Bosons in a Landau level at ν = 100 with V₀, V₂ and V₄ repulsion: bounds in the thermodynamic limit

Bosons are restricted to a Landau level of the infinite plane, at filling ν = 100. Pairs of relative angular momentum m have the energies V₀ = 1, V₂ = 1 and V₄ = 1, and the others none. The magnetic length is 1. Bound e, the least energy per particle of a translation-invariant state.

Bounds are rounded outwards (lower ones down, upper ones up). Gaps come from the printed numbers.

Uncorrelated bosons have e₀ = 2ν Σ V_m = 600. A condensate with one vortex per cell has e = ν Σ_G u(G) over the reciprocal lattice, with u = Σ V_m L_m(G²) exp(−G²/2) = (3 − 6 G² + (7/2) G⁴ − (2/3) G⁶ + (1/24) G⁸) exp(−G²/2). Averaged over translations, these bound e from above. Each u is taken at the unrounded G, and r collects the further shells and the rounding.
Triangular, G ≈ 0, 2.69, 4.67, 5.39: 100·[3 + 6·0.121 + 6·0.0753 + 6·0.00800 + r] ≤ 422.53, with r ≈ −0.0005.
Square, G ≈ 0, 2.51, 3.54, 5.01: 100·[3 + 4·0.132 + 4·0.367 + 4·0.0283 + r] ≤ 513.49, with r ≈ 0.0257.
Centred rectangular of aspect 8 (the best of 32 further shapes), G ≈ 0, 1.25, 2.51, 3.76: 100·[3 + 2·(−0.0543) + 2·0.132 + 2·0.339 + r] ≤ 403.04, with r ≈ 0.197.

The pair projector on m has the Fourier transform 4π L_m(q²) exp(−q²/2), with Laguerre's L_m. A positive-definite interaction costs at least its Hartree energy less its self-energy, which for that projector is ν − (−1)^m per particle. Pairs with odd m don't occur, so their energies can be changed freely, and the others can be lowered. So use any pair energies w_m with w_m ≤ V_m for even m and P(x) = Σ w_m L_m(x) ≥ 0 for x = q² ≥ 0. Then e ≥ 99 Σ_even w_m + 101 Σ_odd w_m.
With w₀, …, w₃ = 1, 0.018, 0.981, 0, Σ w_m L_m(x) = 1.999 − 1.98 x + 0.981 x²/2!. An exact root count shows P ≥ 0, with a local minimum of 0.00083 at q ≈ 1.42. So e ≥ 99·1.981 + 101·0.018 ≥ 197.93.
With w₀, …, w₇ = 1, 0.31, 1, −0.4, 0.81, 0.34, 0, −0.02, Σ w_m L_m(x) = 3.04 − 5.91 x + 7.64 x²/2! − 5.54 x³/3! + 1.81 x⁴/4! + 0.08 x⁵/5! − 0.14 x⁶/6! + 0.02 x⁷/7!. An exact root count shows P ≥ 0, with local minima of 0.0012 at q ≈ 1.14, 0.0087 at q ≈ 2.30 and 234 at q ≈ 5.28. So e ≥ 99·2.81 + 101·0.23 ≥ 301.42.

The table gives nearly the best such bound, with w_m to six places, as more m are used, so its rows are separate certificates that can beat the more coarsely rounded working above. It also describes the dual optimum (uncertified): the rings where P = 0, which carry all its structure factor, and its pairs per particle in each channel, which would be 200 without correlations.
m ≤ | e ≥ | gap | first rings, q | pairs, m = 0, 2, … | time
1 | 99.00 | 154% | – | 99.0 | 80 ms
3 | 198.01 | 104% | 1.42 | 198, 0 | 0.4 s
5 | 285.79 | 60% | 1.21, 2.39 | 264, 0, 22.2 | 0.3 s
7 | 301.90 | 51% | 1.14, 2.30 | 285, 17.3, 0, 202 | 0.3 s
9 | 301.90 | 51% | 1.14, 2.30 | 284, 17.6, 0, 203 | 0.3 s
13 | 302.23 | 51% | 1.14, 2.31 | 282, 20.1, 0.49, 209 | 0.4 s
21 | 303.22 | 51% | 1.15, 2.31 | 281, 17.6, 4.74, 214 | 0.6 s
33 | 303.51 | 51% | 1.15, 2.31 | 281, 16.8, 5.97, 215 | 1 s
So 303.51 ≤ e ≤ 403.04, with the lower bound from the row m ≤ 33, whose own certificate isn't printed. Gaps are shares of e₀ − 403.04 = 196.96, and include the trial state's error.

Other fillings, with m ≤ 21:
ν | e ≥ | e ≤ | best state tried
2/3 | 0.96 | 2.69 | centred rectangular of aspect 8
3/2 | 3.21 | 6.05 | centred rectangular of aspect 8
3 | 7.41 | 12.10 | centred rectangular of aspect 8
6 | 16.14 | 24.19 | centred rectangular of aspect 8
20 | 58.43 | 80.61 | centred rectangular of aspect 8